Exactly solvable pieces for the SU(4) Heisenberg model on the kagome lattice with fully connected hexagons, J = (1, 1, 1)

SU(4) spins, each with four colours, sit on the infinite kagome lattice with fully connected hexagons. Its 2D cell has three sites (A1 to A3), and A2(0,−1) is A2 shifted by (0,−1) cells. Each cell's 15 bonds form three symmetry classes:
class 1, J₁ = 1: A1–A2, A1–A2(0,−1), A1–A3, A1–A3(1,−1), A2–A3, A2–A3(1,0) (making a connected net)
class 2, J₂ = 1: A1–A2(−1,0), A1–A2(1,−1), A1–A3(1,0), A1–A3(0,−1), A2–A3(0,1), A2–A3(1,−1) (second neighbours, making separate nets)
class 3, J₃ = 1: A1–A1(1,0), A2–A2(1,−1), A3–A3(0,1) (diameters of the hexagons, making chains)
H = Σ J Pᵢⱼ counts each bond once, and Pᵢⱼ swaps two sites' colours. Bound the ground-state energy per site, e.

Decimal bounds are rounded outwards (lower ones down, upper ones up). Gaps and percentages come from the printed numbers.

Let pₖ be the mean of ⟨P⟩ over class k. The classes have 2, 2 and 1 bonds per site, so e = 2p₁ + 2p₂ + p₃. An operator inequality on a small piece, averaged over its symmetry copies, constrains p₁, p₂ and p₃ in any state. Minimizing e under such constraints gives a lower bound. A piece's sites are numbered as listed. The sum C of all swaps within a set equals Σ (column − row) over the boxes of its Young diagram, which has at most four rows, and subsets' diagrams combine by the Littlewood–Richardson rule. Diagrams are given by row lengths, in the order of the C terms.

Single bonds allow −1 ≤ p₁, p₂, p₃ ≤ 1, so e ≥ −5, with the optimum p = (−1, −1, −1).

Stars.
(a) On the ten-arm star {A1, A2, A3, A1(1,0), A1(−1,0), A2(−1,0), A2(0,−1), A3(1,0), A3(0,−1), A2(1,−1), A3(1,−1)}, P₁₂+P₁₃+P₁₄+P₁₅+P₁₆+P₁₇+P₁₈+P₁₉+P₁,₁₀+P₁,₁₁ = C(1…11) − C(2…11) has minimum −3, at [4,3,3,1] [4,3,3] (C = 0, 3), [4,4,2,1] [4,4,2] (C = 2, 5), [5,3,2,1] [5,3,2] (C = 4, 7) and others, and next −2. Its bonds 1–2, 1–3, 1–7, 1–11 (class 1), 1–6, 1–8, 1–9, 1–10 (class 2) and 1–4, 1–5 (class 3) give 4p₁ + 4p₂ + 2p₃ ≥ −3, which the last optimum's −10 violates.
By (a), e = (1/2)(4p₁ + 4p₂ + 2p₃) ≥ −3/2, now at p = (0, −3/4, 0).

Simplices.
(b) On the 6-site simplex {A1, A3, A1(−1,0), A2(−1,0), A2(0,−1), A3(0,−1)}, the sum of the 15 swaps = C(1…6) has minimum −5, at [2,2,1,1], and next −3, for example at [2³]. Its six class-1, six class-2 and three class-3 bonds give 6p₁ + 6p₂ + 3p₃ ≥ −5, which the last optimum's −9/2 satisfies.
They gain nothing, as p = (0, −3/4, 0) still satisfies all 7 inequalities kept for these pieces. The others aren't listed here.

Complete multipartite pieces.
(c) On the complete bipartite graph of 2 + 4 sites {A1, A1(1,0), A2, A3(1,0), A2(1,−1), A3(1,−1)}, P₁₃+P₁₄+P₁₅+P₁₆+P₂₃+P₂₄+P₂₅+P₂₆ = C(1…6) − C(3…6) − C(1,2) has minimum −4, at [2,2,1,1] [2,2] [1,1] (C = −5, 0, −1), [3,1³] [3,1] [1,1] (C = −3, 2, −1), [2,2,1,1] [2,1,1] [2] (C = −5, −2, 1) and others, and next −3. Its bonds 1–3, 1–6, 2–4, 2–5 (class 1) and 1–4, 1–5, 2–3, 2–6 (class 2) give 4p₁ + 4p₂ ≥ −4, which the last optimum's −3 satisfies.
They gain nothing, as p = (0, −3/4, 0) still satisfies all 18 inequalities kept for these pieces. The others aren't listed here.

Pieces with weighted inner bonds gain nothing, as p = (0, −3/4, 0) still satisfies all 350 inequalities kept for these pieces, which aren't listed here.

Trial states give upper bounds.
A group of n sites, antisymmetrized in n colours, has P = −1 inside. Between groups of n and m sites with s colours in common, ⟨P⟩ = s/(nm).
Colour {A1, A3, A2(0,−1)} with 1,2,3, {A2, A1(0,1), A3(0,1)} with 1,2,4, {A1(1,0), A2(1,−1), A3(1,−1)} with 2,3,4 and {A2(1,0), A3(1,0), A1(1,1)} with 1,3,4, and repeat by (2,0) and (0,2). Then p₁ = (8 × (−1) + 16 × 2/9)/24 = −5/27, p₂ = (4 × (−1) + 20 × 2/9)/24 = 1/54 and p₃ = 2/9, so e ≤ −1/9 < −0.1111.
Colour {A1, A2, A1(1,0), A2(1,−1)} with 1,2,3,4, {A3, A2(−1,0), A2(0,−1), A3(0,−1)} with 1,2,3,4 and {A1(0,1), A3(1,0), A1(1,1), A3(1,1)} with 1,2,3,4, and repeat by (2,0) and (0,2). Then p₁ = (6 × (−1) + 18 × 1/4)/24 = −1/16, p₂ = (6 × (−1) + 18 × 1/4)/24 = −1/16 and p₃ = (6 × (−1) + 6 × 1/4)/12 = −3/8, so e ≤ −5/8 = −0.625.
Random colours have e = 5/4, and the second state gains 15/8 on that.

Each row keeps the pieces above it, except in the last column. Gaps run from the exact fractions above to the −5/8 of the second state, relative to that gain.
pieces added | inequalities kept for these pieces (the strongest for each left side) | e ≥ | gap | e ≥ from these and single bonds
single bonds | 6 | −5.0000 | 233% | −5.0000
stars | 21 | −1.5000 | 47% | −1.5000
simplices | 7 | −1.5000 | 47% | −1.6667
complete multipartite pieces | 18 | −1.5000 | 47% | −2.5000
pieces with weighted inner bonds | 350 | −1.5000 | 47% | −2.0000
The last column also rests on:
  4p₁ + 2p₂ + 2p₃ ≥ −4, from equal weights on the complete bipartite graph of 2 + 4 sites {A1, A2(−1,0), A3, A1(−1,0), A2(0,−1), A3(0,−1)}
  2p₁ + 4p₂ + 2p₃ ≥ −4, from equal weights on the complete bipartite graph of 2 + 4 sites {A1, A2, A1(1,0), A3(1,0), A2(1,−1), A3(1,−1)}
  13p₁ + 14p₂ + 7p₃ ≥ −14, from weights 3 (3–4, 3–5, 3–6, 4–5, 4–6, 5–6) and 2 (1–3, 1–4, 1–5, 1–6, 2–3, 2–4, 2–5, 2–6) on the 6-site piece {A1, A2, A1(1,0), A3(1,0), A2(1,−1), A3(1,−1)}
  13p₁ + 10p₂ + 5p₃ ≥ −10, from weights 2 (1–2, 1–3, 1–4, 1–5, 1–6, 1–7, 2–3, 2–4, 2–5, 2–6, 2–7) and 1 (4–5, 4–6, 4–7, 5–6, 5–7, 6–7) on the 7-site piece {A1, A2, A3, A1(1,0), A3(1,0), A2(1,−1), A3(1,−1)}
  for simplices, e = (1/3)(6p₁ + 6p₂ + 3p₃) ≥ −5/3
  for complete multipartite pieces, e = (1/8)(4p₁ + 4p₂) + (1/4)(4p₁ + 2p₂ + 2p₃) + (1/4)(2p₁ + 4p₂ + 2p₃) ≥ −1/2 − 1 − 1 = −5/2
  for pieces with weighted inner bonds, e = (3/26)(13p₁ + 14p₂ + 7p₃) + (1/26)(13p₁ + 10p₂ + 5p₃) ≥ −21/13 − 5/13 = −2
Of the inequalities kept in all rows together, 389 aren't printed above, as no bound in the table needs them.

So −1.5000 ≤ e ≤ −0.6250.

Varying J₃ alone also uses:
  4p₁ + 4p₂ ≥ −3, from equal weights on the eight-arm star {A1, A2, A3, A2(−1,0), A2(0,−1), A3(1,0), A3(0,−1), A2(1,−1), A3(1,−1)}
The bound is then a broken line:
J₃ | optimal p | e ≥
0 to 1 | (0, −3/4, 0) | −3/2
1 to 2 | (0, −1/4, −1) | −1/2 − J₃